Boundary terms in a cluster bound for the Hubbard model on a chain with hexagons and six sites per cell at n = 1

Spin-½ electrons move on an infinite one-dimensional lattice with sites A, B, C, D, E and F in each cell. Each cell's bonds, with the far end's cell offset in brackets, are of three types:
  α: A–B, A–C, D–F, D–E(1)
  β: A–D
  γ: B–E, F–C(1)
Coordination numbers are 3 for A and D, and 2 for B, C, E and F.

  H = −Σ_bonds t T_ij + Σ_sites (U/2) q_i²,

with T_ij = Σ_σ (c†_iσ c_jσ + h.c.) and q_i = n_i − 1. Here t = 1 and U = 4. There is n = 1 electron per site, and e is the ground-state energy per site.

Take the cluster A0 B0 C0 D0 E0, with sites numbered 1 to 5 in that order. Sites are named by position, so B1 is site B of cell 1. Which equalities between the means of equivalent operators raise its lower bound on e most, starting from equal weights?

Bounds are rounded outwards (lower ones down, upper ones up). Gaps and percentages come from the printed numbers.

Averaging a ground state over the lattice's symmetries keeps its energy and gives equivalent terms equal means. The equivalent sites are A ~ D and B ~ C ~ E ~ F. So if a cluster operator h has the same total coefficient, for each type of term, as one cell of H, then 6e = ⟨h⟩, which is at least the lowest level λ of h over all sectors of particle number and Sᶻ. Particle–hole symmetry makes a chemical potential unnecessary. A cluster's means refer to the lowest state of h, or to a mixture if there are several. The cluster has the bonds α 12 13, β 14, γ 25. Equal weights give
  h = −2(T_12 + T_13 + T_25) − T_14 + 2(q_1² + q_4²) + (8/3)(q_2² + q_3² + q_5²),
and e ≥ −0.9063. The largest sector has 100 states. Some of the means that should agree are (uncertified)
  q_1² 0.318, q_4² 0.053;
  q_2² 0.281, q_3² 0.238, q_5² 0.226;
  T_12 0.799, T_13 1.501.

Upper bounds come from trial states. Uncorrelated sites, filled at random so as to minimize just the on-site terms, have energy 0. A Hartree–Fock state (local spins up to 0.38, hardly any net spin) gives e ≤ −0.5374. Matrix-product states of bond dimension 16, 40 and 100 give e ≤ −0.6398, −0.6579 and −0.6589. A gap is the distance from a lower bound to −0.6589, relative to the energy 0.6589 gained over the uncorrelated sites.

If operators O₁ and O₂ are equivalent in the lattice, a multiple of O₁ − O₂ may be added to h, and the best one forces ⟨O₁⟩ = ⟨O₂⟩. We write S_i for the spin at i, X_ij = Σ_σ (c†_iσ c_jσ + h.c.)(n_i,−σ − ½), Y_ij = Σ_σ (c†_iσ c_jσ + h.c.)(n_i,−σ − n_j,−σ)² and S_ij = ½ c†_i σ c_j + h.c. (σ being the Pauli matrices). For the five types of operator whose means disagree most, among simple ones on up to three orbitals, imposing just the most violated relation gives
  Y_13 − Y_12, with mean 0.800: e ≥ −0.8721;
  T_13 − T_12, with mean 0.702: e ≥ −0.8766;
  S_1·S_2 − S_1·S_3, with mean 0.309: e ≥ −0.8681;
  q_1² − q_4², with mean 0.265: e ≥ −0.8336;
  q_2² T_13 − q_3² T_12, with mean 0.224: e ≥ −0.8709.
Each step below makes such trials and keeps the best, reoptimizing all coefficients. An arrow is a translation, and ~ another symmetry.
step | O₁ | O₂ | their sites | ⟨O₁⟩, ⟨O₂⟩ before | both after | lower bound | its rise as a share of the starting gap
1 | q_1² | q_4² | A0 ~ D0 | 0.318, 0.053 | 0.264 | −0.8336 | 29%
2 | S_1·S_2 | S_1·S_3 | A0 B0 ~ A0 C0 | −0.117, −0.440 | −0.242 | −0.8010 | 13%
3 | q_2² T_13 | q_3² T_12 | B0 A0 C0 ~ C0 A0 B0 | 0.272, 0.126 | 0.226 | −0.7840 | 6.9%
4 | S_2·S_34 | S_3·S_24 | B0 C0 D0 ~ C0 B0 D0 | 0.080, −0.003 | 0.035 | −0.7784 | 2.3%
5 | X_34 | X_24 | C0 D0 ~ B0 D0 | 0.194, 0.039 | 0.041 | −0.7685 | 4.0%
6 | q_2² | q_5² | B0 ~ E0 | 0.246, 0.186 | 0.233 | −0.7610 | 3.0%
7 | Y_13 | Y_12 | A0 C0 ~ A0 B0 | 0.870, 0.720 | 0.769 | −0.7580 | 1.2%
8 | q_3² S_1·S_4 | q_2² S_1·S_4 | C0 A0 D0 ~ B0 A0 D0 | −0.016, −0.038 | −0.030 | −0.7550 | 1.2%
9 | q_3² S_1·S_2 | q_2² S_1·S_3 | C0 A0 B0 ~ B0 A0 C0 | −0.036, −0.050 | −0.043 | −0.7533 | 0.7%

At step 6 the largest mismatch, 0.094 between Y_13 and Y_12, would have gained 0.0011, against 0.0075 for the one kept. Steps 2, 3, 4, 5, 7, 8 and 9 bring in operators that h did not contain. Rounded to three decimals, the final certificate adds to h
  1.798(q_1² − q_4²) + 0.901(S_1·S_2 − S_1·S_3) + 0.584(q_2² T_13 − q_3² T_12) + 1.127(S_2·S_34 − S_3·S_24) + 0.431(X_34 − X_24) + 1.268(q_2² − q_5²) + 0.254(Y_13 − Y_12) + 1.426(q_3² S_1·S_4 − q_2² S_1·S_4) + 1.578(q_3² S_1·S_2 − q_2² S_1·S_3).
With 0, 1, 2, … electrons the lowest levels are about 12.00, 4.92, −1.82, −3.41, −4.519, −4.519, −4.519, −3.41, −1.82, 4.92, 12.00. The proved minimum gives e ≥ −4.5193/6 ≥ −0.7533.

Optimizing the weights of H's terms imposes 4 relations and gives −0.7647. Whole families, with P_ij = c†_i↑ c†_i↓ c_j↓ c_j↑ + h.c. and R_kij = c†_k↑ c†_k↓ (c_i↓ c_j↑ + c_j↓ c_i↑) + h.c., add to that:
family | more relations | lower bound | share of that gap closed
+ S_i·S_j | 2 | −0.7545 | 10%
+ q_k² S_i·S_j | 5 | −0.7556 | 8.6%
+ S_k·S_ij | 2 | −0.7579 | 6.4%
+ P_ij | 2 | −0.7584 | 6.0%
+ q_i q_j | 2 | −0.7592 | 5.2%
+ X_ij | 3 | −0.7597 | 4.7%
+ q_i² q_j² | 2 | −0.7607 | 3.8%
+ q_k² T_ij | 3 | −0.7624 | 2.2%
+ Y_ij | 1 | −0.7632 | 1.4%
+ R_kij | 2 | −0.7635 | 1.1%
+ q_k T_ij | 2 | −0.7639 | 0.8%
+ the families on up to two orbitals together | 12 | −0.7522 | 12%
+ the families on up to three orbitals together | 26 | −0.7518 | 12%
The first eight families' largest mismatches at the optimized weights are S_3·S_4 0.147 against S_2·S_4 0.057; q_4² S_1·S_3 −0.006 against q_4² S_1·S_2 −0.060; S_1·S_24 −0.247 against S_1·S_34 −0.339; P_24 −0.010 against P_34 −0.110; q_2 q_4 −0.010 against q_3 q_4 −0.110; X_43 0.140 against X_42 −0.001; q_3² q_4² 0.114 against q_2² q_4² 0.071; q_4² T_12 0.288 against q_4² T_13 0.230.
The last row took 0.3 s from a warm start, and the nine chosen relations reach 99.0% of its gain over their starting point.

The gap 0.0929 of the best bound splits among the terms of H by the difference of their uncertified means:
term | coefficient per site | mean in the bound | in the best trial state | part of the gap
q_i² on A and D | 2/3 | 0.2929 | 0.2581 | −0.0232
q_i² on B, C, E and F | 4/3 | 0.2442 | 0.2251 | −0.0255
T_ij on α bonds | −2/3 | 1.0314 | 1.0030 | 0.0189
T_ij on β bonds | −1/6 | 0.9550 | 0.6139 | 0.0569
T_ij on γ bonds | −1/3 | 1.2778 | 1.0804 | 0.0658

Result: −0.7518 ≤ e ≤ −0.6589, a gap of 14%. The lower bound comes from adding the families on up to three orbitals together, by a separate certificate that is not shown. The best mean-field energy found, −0.5374, is too high by 0.1215 to 0.2144.